A one-dimensional cluster A₂BC with contact forces

The real line holds two bosons A of mass 2, one particle B of mass 1 and one particle C of mass 3. H = Σpᵢ²/2mᵢ + Σgᵢⱼδ(xᵢ − xⱼ) over six pairs (ħ = 1), where g(AA) = −1, g(AB) = −1, g(AC) = −4 and g(BC) = −4. Is A₂BC stable, and where is the bottom E of its spectrum?

Decimal bounds, including those on the margin of stability, are rounded outwards (lower ones down, upper ones up). Percentages come from the printed bounds.

A pair of reduced mass μ has the cusp exp(−κ|x|), with κ = −μg: κ(AA) = 1 × 1 = 1, κ(AB) = 1 × 2/3 = 2/3, κ(AC) = 4 × 6/5 = 24/5 and κ(BC) = 4 × 3/4 = 3. So A₂ is bound at −½ × 1 × 1 = −1/2, AB is bound at −½ × 2/3 × 1 = −1/3, AC is bound at −½ × 24/5 × 4 = −48/5 and BC is bound at −½ × 3 × 4 = −6.

Hall–Post: the internal kinetic energy is the sum of the pairs' relative ones with weights (mᵢ + mⱼ)/8, and each weight divides that pair's energy. That gives E ≥ −(1/2)/(1/2) − 2 × (1/3)/(3/8) − 2 × (48/5)/(5/8) − 6/(1/2) = −10237/225 ≥ −45.4978.

Barta: E is at least the least Hψ/ψ of any positive ψ. The product ψ of the six cusps cancels every δ, and decays in each gap at the rate a = Σκ of the pairs spanning it. With vᵢ = −∂ᵢ ln ψ/mᵢ, the six orderings up to reflection have
ordering | a | v | Hψ/ψ = −Σ½mv² | probability, rounded to sum to 1
AABC | 97/15, 164/15, 63/5 | −97/30, −67/30, −5/3, 21/5 | −9409/900 − 4489/900 − 25/18 − 1323/50 = −19481/450 | 0.0807
AACB | 97/15, 164/15, 13/3 | −97/30, −67/30, 11/5, 13/3 | −9409/900 − 4489/900 − 363/50 − 169/18 = −14441/450 | 0.2346
ABAC | 97/15, 142/15, 63/5 | −97/30, −3, −47/30, 21/5 | −9409/900 − 9/2 − 2209/900 − 1323/50 = −19741/450 | 0.0932
ABCA | 97/15, 142/15, 97/15 | −97/30, −3, 1, 97/30 | −9409/900 − 9/2 − 3/2 − 9409/900 = −12109/450 | 0.1816
ACAB | 97/15, 142/15, 13/3 | −97/30, −1, 77/30, 13/3 | −9409/900 − 3/2 − 5929/900 − 169/18 = −12569/450 | 0.2709
BAAC | 13/3, 142/15, 63/5 | −13/3, −77/30, −47/30, 21/5 | −169/18 − 5929/900 − 2209/900 − 1323/50 = −20201/450 | 0.1390
The least value, in BAAC, proves E ≥ −20201/450 ≥ −44.8912. The probabilities go as 1/Πa, and averaging with their unrounded values gives E ≤ −33.8040.

The v need not be a gradient. Squaring ∂ᵢ + mᵢvᵢ proves E ≥ −max Σ½mv² whenever the separation speeds of two neighbours, before and after their exchange, add up to at least −2g: 2 for AA, 2 for AB, 8 for AC and 8 for BC. The optimum rounds to this, with v reversed and negated in mirror images.
ordering | v | Σ½mv²
AABC | −2.95, −1.95, −1.42, 3.73 | 34.38255
AACB | −3.28, −2.28, 2.06, 4.91 | 34.37625
ABAC | −3.03, −2.64, −1.17, 3.68 | 34.3482
ABCA | −3.55, −3.2, 0.8, 3.95 | 34.285
ACAB | −3.88, −0.81, 2.85, 4.5 | 34.28605
BAAC | −3.88, −2.27, −1.27, 3.66 | 34.3864
In ACAB, for instance, AC has 3.07 + 4.93 = 8 with CAAB, CA has 3.66 + 4.34 = 8 with AACB and AB has 1.65 + 0.35 = 2 with ACBA. Hence E ≥ −34.3864.

For an upper bound, let the rate in a gap depend freely on the two groups that it separates: a = 6.9 for A–ABC, 4.5 for B–A₂C, 11.8 for C–A₂B, 10.9 for A₂–BC and 9.7 for AB–AC.
ordering | probability | v | Σ½mv² | contacts Σga
AABC | 0.0882 | −3.45, −2, −0.9, 59/15 | 39.51 | −6.9 − 10.9 − 47.2 = −65
AACB | 0.2313 | −3.45, −2, 32/15, 4.5 | 32.85 | −6.9 − 43.6 − 18 = −68.5
ABAC | 0.0991 | −3.45, −2.8, −1.05, 59/15 | 40.13 | −6.9 − 9.7 − 47.2 = −63.8
ABCA | 0.1695 | −3.45, −2.8, 14/15, 3.45 | 29.03 | −6.9 − 38.8 − 27.6 = −73.3
ACAB | 0.2599 | −3.45, −14/15, 2.6, 4.5 | 30.09 | −27.6 − 38.8 − 4.5 = −70.9
BAAC | 0.1520 | −4.5, −2.6, −1.05, 59/15 | 41.19 | −4.5 − 9.7 − 47.2 = −61.4
The unrounded entries give E ≤ −34.0186, and sums of 3, 8 and 24 such functions, with identical particles told apart and then symmetrized, give −34.0801, −34.1188 and −34.1383 (1.4 s).

Against E ≤ −34.1383, relative gaps are 33% for Hall–Post, 31% for Barta and 0.59% for the unrounded v, whose bound is −34.3396 (20 ms). Uncertified, the optimum's multipliers (and the trial state) give probability 0.243 (0.255) to ACAB, 0.223 (0.228) to AACB and 0.154 (0.163) to ABCA, the trial state's three likeliest orderings, while ⟨δ⟩ is 3.49 (3.61) for AA, 2.72 (2.78) for AB, 5.58 (5.51) for AC and 3.78 (3.74) for BC.

The same bound on the fragments gives thresholds of at least −22.9221 for B + A₂C, at least −18.1450 for A + ABC, −149/15 for AB + AC, −13/2 for A₂ + BC and at least −1.5496 for C + A₂B. So A₂BC is stable, by at least 11.2162, or about 33% of |E|.